Four bosons in a quartic double well, in one dimension

Four bosons (ħ = m = 1) move in the continuum on the whole line, in the potential v(x) = 0.02x⁴ − 0.08x² + 0.05x. They have the Gaussian repulsion w(r) = exp(−4r²). E is the lowest level, and E′ the second level.

Bounds, including those on v, orbital energies and Onsager's cost, are rounded outwards (lower ones down, upper ones up); a tiny safety margin can shift even round values. Gaps come from the printed numbers.

Cutting the line at ±6 with Neumann conditions can only lower E, and v ≥ 22.739 outside. With one, two, three or four particles out there, their repulsion dropped and the rest bounded as below, the energy is at least 0.669 + 22.739 = 23.408, 0.299 + 2 × 22.739 = 45.777, 0.072 + 3 × 22.739 = 68.289 or 4 × 22.739 = 90.956. So a lower bound for |x| < 6 holds on the whole line, up to 23.408.

Inside the cuts, orbitals 1 to 4 have energies of at least 0.072, 0.420, 0.967, 1.610. Dropping w gives E ≥ 4 × 0.072 = 0.288.

Onsager: w is positive definite, so the four particles with countercharges 0.6, 0.8, 0.7 and 0.6 at −2, −0.75, 0.25 and 1.5 have energy ≥ 0, self-terms included. In place of their repulsion, v gains 0.6w(|x + 2|) + 0.8w(|x + 0.75|) + 0.7w(|x − 0.25|) + 0.6w(|x − 1.5|), at a cost of ½(4 + 0.6² + 0.8² + 0.7² + 0.6²)w(0) + 0.56w(1) + 0.9w(1.25) + 0.9w(2.25) + 0.36w(3.5) ≤ 2.937. The new levels inside the cuts give E ≥ 4 × 0.568 − 2.937 = −0.665, worse than dropping w.

A preliminary trial state gives E ≤ 1.22. Bazley's inequality w ≥ P[P(w + c)⁻¹P]⁻¹P − c holds for any projection P and shift c > 0. If P keeps the orbital products with energy under the cutoff 1.22 + 6c, all others stay at or above 1.22, and a finite matrix gives the bound. Projected singly, the pairs in the orbitals (1,1,1,1), even or odd under exchange, would trade means for harmonic means:
pair | number | ⟨w⟩ | 1/⟨1/(w + 0.2)⟩ − 0.2
(1,1) even | 6 | 0.204 | 0.070
First order is about 0.288 + 6 × 0.204 ≈ 1.512. The cutoff 2.42 keeps twelve states and gives 0.825. The best trial state's main configurations in the first eight orbitals have these uncertified weights.
orbitals | energy | in that matrix's lowest state | in the best trial state
(1,1,1,1) | 4 × 0.072 = 0.288 | 0.9033 | 0.7736
(1,1,1,3) | 3 × 0.072 + 0.967 = 1.183 | 0.0379 | 0.0943
(1,1,2,2) | 2 × 0.072 + 2 × 0.420 = 0.984 | 0.0316 | 0.0654
(1,1,1,2) | 3 × 0.072 + 0.420 = 0.636 | 0.0223 | 0.0437
(1,2,2,2) | 0.072 + 3 × 0.420 = 1.332 | 0.0004 | 0.0032
(1,1,3,3) | 2 × 0.072 + 2 × 0.967 = 2.078 | 0.0023 | 0.0028
(1,1,4,4) | 2 × 0.072 + 2 × 1.610 = 3.364 | left out | 0.0024
all others | – | 0.0022 | 0.0146

Rayleigh–Ritz with walls at ±6 gives upper bounds, and gaps are relative to w's effect, 0.912.
c | cutoff | Neumann states | lower | upper | gap | time
0.2 | 2.42 | 12 | 0.82 | 1.25 | 47% | 30 ms
0.5 | 4.22 | 39 | 1.02 | 1.23 | 23% | 40 ms
1 | 7.22 | 125 | 1.137 | 1.208 | 7.8% | 50 ms
2 | 13.22 | 540 | 1.186 | 1.202 | 1.8% | 0.15 s
3 | 19.22 | 1398 | 1.1957 | 1.1998 | 0.45% | 1.1 s
At the fixed cutoff 13.22, c = 0.1 gives 1.082, c = 1 gives 1.174, c = 2 gives 1.186 and c = 2.2 gives only the omitted states' 13.22 − 6 × 2.2 = 0.02. Altogether 1.1957 ≤ E ≤ 1.1998.

The same method encloses the other states.
state | bound without w (inside the cuts) | main orbitals and weight | lower | upper | minus E
second level | 0.636 | (1,1,1,2), 70% | 1.6651 | 1.6695 | [0.4653, 0.4738]
third level | 0.984 | (1,1,2,2), 54% | 2.0613 | 2.0662 | [0.8615, 0.8705]

Other repulsions give:
w | E | E′ − E
0.1 exp(−4r²) | [0.40596, 0.40629] | [0.36161, 0.36234]
0.25 exp(−4r²) | [0.5666, 0.5684] | [0.3809, 0.3847]
0.5 exp(−4r²) | [0.8013, 0.8068] | [0.4099, 0.4213]
1.5 exp(−4r²) | [1.498, 1.524] | [0.483, 0.537]